Temple's bound for He₃H⁶⁺ as a piece of the triangular lattice

Nuclei 1–4, of charges 1, 2, 2, 2, are fixed in the xy plane at (0,1), (1,0), (2,1) and (4,1), with x in units of 2 and y in units of 2√3. An electron in ℝ³, at distances r₁, …, r₄ from them, has H = −½Δ − 1/r₁ − 2/r₂ − 2/r₃ − 2/r₄ in atomic units. We enclose its ground energy E from a trial function's mean ⟨H⟩ and variance σ².

Bounds are rounded outwards (lower ones down, upper ones up), and gaps come from the printed numbers. Each basis's ⟨H⟩ and Eckart's numerator are rounded up, and ρ and Eckart's denominator down.

The point group is Cs, and no two sites are equivalent. The distances, which the sums use unrounded, are
site | to 1 | to 2 | to 3 | to 4 | others' charge/distance, summed | ⟨H⟩ in its 1s orbital
1 | 0 | 4 | 4 | 8 | 1.25 | −1.75
2 | 4 | 0 | 4 | 6.93 | 1.04 | −3.04
3 | 4 | 4 | 0 | 4 | 1.25 | −3.25
4 | 8 | 6.93 | 4 | 0 | 0.914 | −2.91

The ground state has no node, so the group leaves it unchanged, and all trial functions below are invariant too. If ρ is at most the next level of that symmetry, then ⟨(H−E)(H−ρ)⟩ ≥ 0, so E ≥ ⟨H⟩ − σ²/(ρ − ⟨H⟩) once ⟨H⟩ < ρ. Birman–Schwinger with N Sturmian shells on each of the 4 sites and a bounded tail certifies these floors under the first three such levels:
N | lowest | second | third | time
2 | −6.73 | −6.73 | −6.73 | 20 ms
4 | −4.51 | −4.51 | −4.50 | 20 ms
6 | −3.73 | −3.71 | −3.71 | 80 ms
8 | −3.47 | −3.39 | −3.35 | 0.2 s
12 | −3.322 | −3.160 | −3.070 | 4.3 s
So take ρ = −3.16.

Now give each site Gaussians with exponents 0.08×2.5ʲ, j = 0–31 for s, 1–10 for p, 1–6 for d and 2–4 for f, and keep their combinations of that symmetry; the interval integrals take 3.5 s. Temple uses the Ritz vector, and Lehmann's bound is Temple's maximized over the basis, which grows in j or in angular momentum, whichever gives the smaller σ². The split is the percentage of σ² within 0.06 of a site, from 0.06 to 0.6, and beyond 0.6 (uncertified).
basis | size | ⟨H⟩ | σ² ≤ | split | Temple | Lehmann | its gap/(−E)
s, j≤3 | 16 | −3.036 | 3.82 | 36/55/9 | none | none | –
s, j≤6 | 28 | −3.243 | 3.11 | 86/14/<1 | −40.72 | −37.87 | 1065%
s, j≤10 | 44 | −3.250 | 0.638 | 98/1/1 | −10.34 | −9.92 | 205%
s, j≤15 | 64 | −3.250 | 0.0704 | 94/1/5 | −4.04 | −4.02 | 24%
s, j≤20 | 84 | −3.250 | 0.0108 | 63/3/34 | −3.37 | −3.37 | 3.7%
s, j≤25 | 104 | −3.2503 | 0.00463 | 15/7/78 | −3.302 | −3.300 | 1.5%
sp, j≤25 | 184 | −3.2520 | 0.00155 | 44/2/54 | −3.269 | −3.269 | 0.52%
spd, j≤25 | 256 | −3.25231 | 0.000812 | 84/2/14 | −3.2612 | −3.2609 | 0.26%
spd, j≤31 | 280 | −3.25231 | 0.000175 | 27/8/65 | −3.2543 | −3.2541 | 0.055%
spdf, j≤31 | 328 | −3.252330 | 9.68×10⁻⁵ | 48/8/44 | −3.25338 | −3.25332 | 0.030%
In the last row Temple's bound is 9.68×10⁻⁵/0.0923 ≈ 0.0010 under ⟨H⟩, and beats the Sturmian floor −3.322.

Raising the top exponent from 763 to 74506 divides σ² by 9.1 and lifts Temple's bound by 6.3, while the unrounded ⟨H⟩ moves by 3×10⁻⁵. A missing cusp costs variance in proportion to (charge × ψ)² at the site. The best ψ has |ψ| = 0.0020 at {1}, |ψ| = 0.051 at {2}, |ψ| = 1.6 at {3} and |ψ| = 0.025 at {4}, which, counting every site, predicts shares of <1%, <1%, 100% and <1%; within 0.06 of the sites, the row s, j≤10 has <1%, <1%, 100% and <1%.

Leaving out some of the 328 functions moves the two unrounded bounds as follows:
left out | ⟨H⟩ rises by | Lehmann falls by
j>10 | 3.1×10⁻⁵ | 6.4
exponents up to 0.2 | 0.00071 | 0.021
p | 0.0014 | 0.029
d | 0.00024 | 0.0072
f | 1.6×10⁻⁵ | 0.00069
those on {1} | 4.4×10⁻⁶ | 0.00015
those on {2} | 0.00021 | 0.00078
those on {3} | 0.21 | no bound is left
those on {4} | 8.0×10⁻⁵ | 0.00055

The second level's floor from N = 8, −3.39, is under E itself and can't serve as ρ. Lehmann's method can't use the third floor, −3.07, as the second Ritz value, −3.044, isn't clearly under it. By Eckart's inequality, at most (⟨H⟩ − E)/(ρ − E) ≤ 0.00099/0.0933 ≤ 0.011 of the last Ritz vector's squared norm lies outside the true state. Altogether −3.25332 ≤ E ≤ −3.25233.